The best shape of cluster for the infinite-U Hubbard model on the square lattice of plaquettes at n = 1/4

Spin-½ electrons move on an infinite two-dimensional lattice with sites A, B, C and D in each cell, and the operators c are projected so that no site is doubly occupied. Each cell's bonds, with the far end's cell offset in brackets, are of two types:
  α (in plaquettes): A–B, A–C, B–D, C–D, with t = 1
  β (between plaquettes): B–A(1,0), D–C(1,0), C–A(0,1), D–B(0,1), with t = 0.8
Each site has four bonds.

  H = −Σ_bonds t T_ij,

with T_ij = Σ_σ (c†_iσ c_jσ + h.c.) and n_i = n_i↑ + n_i↓. There are n = 1/4 electrons per site, or 1 per cell, and e is the ground-state energy per site.

Which of these clusters of six sites gives the highest lower bound on e? Sites are named by position, so B10 is site B of cell (1,0).
  (a) B01 D01 B02 C10 A11 A12
  (b) A00 B00 C00 A01 B01 A10
  (c) A01 B01 C10 A11 B11 C11
  (d) A00 B00 D00 A01 B01 C10
  (e) A00 B00 C00 A01 B01 C01
  (f) A00 B00 C00 D00 A01 A10
  (g) A00 B00 C00 D00 A01 C01
  (h) B00 D00 B01 A10 C10 A11
  (i) A00 B00 C00 D00 A01 B01

Bounds are rounded outwards (lower ones down, upper ones up). Gaps come from the printed numbers.

Averaging a ground state over the lattice's symmetries keeps its energy and gives equivalent terms equal means. All sites are equivalent. So if a cluster operator h has the same total coefficient, for each type of term, as one cell of H − μ Σ n_i, then 4e − μ = ⟨h⟩, which is at least the lowest level λ of h over all sectors of particle number and Sᶻ. Each bound has its own best μ, and a cluster's means refer to a mixture of the lowest states of h with the right density. A cell has four α bonds and four β bonds, so with the sites numbered as listed, equal weights are:
cluster | bonds | shape | weight of a bond (α, β) | of a site
(a) | α 12, β 15 23 36 45 | path | 4, 1 | 2/3
(b) | α 12 13 45, β 26 34 | path | 4/3, 2 | 2/3
(c) | α 12 45 46, β 24 34 | tree | 4/3, 2 | 2/3
(d) | α 12 23 45, β 35 36 | tree | 4/3, 2 | 2/3
(e) | α 12 13 45 46, β 34 | tree | 1, 4 | 2/3
(f) | α 12 13 24 34, β 26 35 | 4-ring, two dangling sites | 1, 2 | 2/3
(g) | α 12 13 24 34 56, β 35 | 4-ring, two dangling sites | 4/5, 4 | 2/3
(h) | α 12 45, β 14 23 25 36 56 | two 4-rings | 2, 4/5 | 2/3
(i) | α 12 13 24 34 56, β 35 46 | two 4-rings | 4/5, 2 | 2/3

Upper bounds come from trial states. Uncorrelated sites, filled at random, have energy 0. A Fermi sea with one fixed spin direction on each site (a net spin of 0.12 per site) gives e ≤ −0.5957. Separate strips holding 7/8 of the bonds, in matrix-product states of bond dimension 120, give e ≤ −0.6089. A gap is the distance from a lower bound to −0.6089, relative to the energy 0.6089 gained over the uncorrelated sites.

Each bound is at its best μ. N lists the particle numbers in one optimal mixture, with uncertified probabilities.
cluster | equal weights | optimized weights | gap | N | seconds
(a) | −1.1485 | −0.8509 | 40% | 1 (0.50), 2 (0.50) | 0.1
(b) | −0.8769 | −0.8370 | 37% | 1 (0.50), 2 (0.50) | 0.1
(c) | −0.9134 | −0.8056 | 32% | 1 (0.50), 2 (0.50) | 0.1
(d) | −0.8897 | −0.8181 | 34% | 1 (0.50), 2 (0.50) | 0.1
(e) | −1.0380 | −0.8290 | 36% | 1 (0.50), 2 (0.50) | 0.1
(f) | −0.8618 | −0.8187 | 34% | 1 (0.50), 2 (0.50) | <0.1
(g) | −1.0244 | −0.8238 | 35% | 1 (0.50), 2 (0.50) | 0.1
(h) | −0.9022 | −0.8202 | 35% | 1 (0.50), 2 (0.50) | 0.1
(i) | −0.8442 | −0.8081 | 33% | 1 (0.50), 2 (0.50) | <0.1

Cluster (c) is best after optimization, while with equal weights (i) is best. More bonds do not settle it: (h) has 7, against 5 in (c). Reweighting helps (a) most, by 0.2976.

The weights of (a), at μ = −2.85, round to
  h = −4 T_12 − 2.13(T_15 + T_23)/2 − 1.07(T_36 + T_45)/2 + 8.72(n_1 + n_2)/2 + 2.03(n_3 + n_5)/2 + 0.65(n_4 + n_6)/2.
With 0, 1, 2, … electrons the lowest levels are about 0.00, −0.553, −0.553, −0.22, 0.97, 2.89, 11.40. The proved minimum gives e ≥ [−0.5535 − 2.85]/4 ≥ −0.8509.

The weights of (i), at μ = −2.41, round to
  h = −0.35 T_12 − 1.78(T_13 + T_24)/2 − 1.37 T_34 − 0.5 T_56 − 3.2(T_35 + T_46)/2 + 1.45(n_1 + n_2)/2 + 5.39(n_3 + n_4)/2 + 2.8(n_5 + n_6)/2.
The levels are about 0.00, −0.823, −0.822, 0.15, 1.36, 4.57, 9.64. The proved minimum gives e ≥ [−0.8226 − 2.41]/4 ≥ −0.8082. A separate certificate, not shown, has less rounded coefficients, and its own minimum over all particle numbers gives −0.8081.

For (c), at μ = −2.3, h is the sum over rows of the coefficient times the average of the operators.
operators | equal share | mean at equal shares (uncertified) | optimized coefficient, rounded
T_ij on α bonds, total −4:
  T_12 | 1/3 | 0.48 | −1.1
  T_45, T_46 | 2/3 | 0.47 | −2.9
T_ij on β bonds, total −3.2:
  T_24 | 1/2 | 0.55 | −2.01
  T_34 | 1/2 | 0.55 | −1.19
n_i, total 9.2:
  n_1 | 1/6 | 0.21 | 0.72
  n_2 | 1/6 | 0.33 | 2.05
  n_3 | 1/6 | 0.19 | 0.58
  n_4 | 1/6 | 0.48 | 4.31
  n_5, n_6 | 1/3 | 0.14 | 1.54
The levels are about 0.00, −0.923, −0.922, −0.35, 0.65, 2.89, 9.20. The proved minimum gives e ≥ [−0.9229 − 2.3]/4 ≥ −0.8058. A separate certificate with less rounded coefficients gives −0.8056. Equal weights let ⟨n_4⟩ exceed ⟨n_5⟩ by 0.34, and the optimum brings both to about 0.25.

The gap 0.1967 of (c) splits among the terms of H by the difference of their uncertified means:
term | coefficient per site | mean in the bound | in the best trial state | part of the gap
T_ij on α bonds | −1 | 0.455 | 0.416 | 0.039
T_ij on β bonds | −0.8 | 0.438 | 0.241 | 0.158

Two shapes can share H, each adding its own λ. Pairing (c) with (i) gives −0.8039, and pairing it with (a), (b), (d), (e), (f), (g) or (h) gains nothing at this precision.

Result: −0.8039 ≤ e ≤ −0.6089, a gap of 32%. The lower bound comes from pairing (c) with (i), by a separate certificate that is not shown. The best mean-field energy found, −0.5957, is too high by 0.0132 to 0.2082.